A strict-correlation bound on the ground state of four electrons hopping on 7 sites of a honeycomb lattice

A finite lattice model has four spin-½ electrons, at most two per site. Along two unit vectors at 60°, the sites are A (1,0), B (2,0), C (0,1), D (2,1), E (3,1), F (0,2), G (1,2):

   A B
  C   D E
   F G

The softened Coulomb pair energy 500/√(r² + 9) is rounded to w = 158, 144, 139, 125, 118 at squared distances r² = 1, 3, 4, 7, 9. A pair on one site has w = 167. A neutralizing background, −(4/7)Σ_j w_ij, gives the rounded site energies v = A −591, B −602, C −587, D −610, E −561, F −591, G −602. With n_i counting the particles on site i, the Hamiltonian is Ĥ = T + Σ v_i n_i + W, where W is the total repulsion and T hops with amplitude −t = −50 along the bonds AB, AC, BD, CF, DE, DG, FG. E₀ is its lowest eigenvalue.

Bounds are rounded outwards (lower ones down, upper ones up). Gaps come from the printed numbers.

The pair energies are
    A   B   C   D   E   F   G
A 167 158 158 144 125 144 139
B     167 144 158 144 139 144
C         167 139 118 158 144
D             167 158 144 158
E                 167 125 144
F                     167 158
G                         167

Upper bounds. Without hopping, the best configuration (list of occupied sites) is ADDF, with repulsion 144 + 144 + 144 + 167 + 144 + 144 = 887 and site energy −2402, so E₀ ≤ −1515. A trial vector from diagonalizing 441 states of least |S_z| gives E₀ ≤ −1834.67, with ⟨n⟩ = A 0.50, B 0.33, C 0.86, D 1.04, E 0.42, F 0.50, G 0.33 (rounding makes them total 3.98). Gaps are relative to the 319.67 that hopping gains.

Lower bounds. For any potential u, Ĥ = (T + Σ (v_i + u_i) n_i) + (W − Σ u_i n_i). The first part describes free fermions, and is at least the sum of its lowest filled levels, which are rounded down here. The second is classical, and is at least its minimum over the 161 configurations.
1. Take u = 0. The filled levels sum to −2·703.60 − 2·654.39 = −2715.98. The classical minimum is 806, at CCEE. So E₀ ≥ −1909.98 (gap 24%).
2. Take u = −v, which leaves bare hopping. The filled levels sum to −2·105.06 − 2·62.97 = −336.06. The classical minimum is 887 − 2402 = −1515, at ADDF. So E₀ ≥ −1851.06 (gap 5.1%).
3. Take the mean field of the trial occupations, Σ_{j≠i} w_ij ⟨n_j⟩ + 83.5⟨n_i⟩, rounded and shifted: u = (31, 53, 0, 2, 2, 31, 53). The filled levels sum to −2·681.03 − 2·643.99 = −2650.04. The classical minimum is 910 − 212 = 698, at BBGG. So E₀ ≥ −1952.04 (gap 37%).
4. Maximize over u, which is Kohn–Sham theory with the strictly correlated functional, and round: u = (34, 42, 35, 51, 0, 34, 42). The filled levels sum to −2·663.32 − 2·619.59 = −2565.82. The classical minimum is 828 − 111 = 717, at ACEG (tied with ADDF, BCDG and BCEF). So E₀ ≥ −1848.82 (gap 4.4%).

Before u is rounded, mixtures of the free ground states and of the classical minima share one density, A 0.51, B 0.36, C 0.80, D 1.00, E 0.46, F 0.51, G 0.36 (uncertified). The determinant of the filled levels is itself a trial state, with energy at most −1832.7. The gap of 14.15 has two sources: the trial vector lies 1.55 above step 4's sum of levels and 12.60 above its classical minimum. Eight of the vector's likeliest configurations are
configuration | repulsion W | Σu | W − Σu above its minimum | probability
ACDD | 158 + 144 + 144 + 139 + 139 + 167 = 891 | 171 | 3 | 0.056
CDDF | 139 + 139 + 158 + 167 + 144 + 144 = 891 | 171 | 3 | 0.056
CCDD | 167 + 139 + 139 + 139 + 139 + 167 = 890 | 172 | 1 | 0.044
ACDE | 158 + 144 + 125 + 139 + 118 + 158 = 842 | 120 | 5 | 0.043
CDEF | 139 + 118 + 158 + 158 + 144 + 125 = 842 | 120 | 5 | 0.043
ADDF | 144 + 144 + 144 + 167 + 144 + 144 = 887 | 170 | 0 | 0.041
ACDG | 158 + 144 + 139 + 139 + 144 + 158 = 882 | 162 | 3 | 0.035
BCDF | 144 + 158 + 139 + 139 + 158 + 144 = 882 | 162 | 3 | 0.035

Changing the hopping, with u optimized anew and each gap relative to that hopping's gain:
t | E₀ ≥, with u = 0 | E₀ ≥, best u | E₀ ≤ | gap
3 | −1623.7 | −1534.03 | −1525.93 | 74%
10 | −1656.1 | −1580.36 | −1569.04 | 21%
30 | −1778.0 | −1714.41 | −1700.99 | 7.2%
50 | −1910.0 | −1848.82 | −1834.67 | 4.4%
100 | −2243.7 | −2184.60 | −2170.04 | 2.2%
300 | −3585.9 | −3528.64 | −3513.65 | 0.75%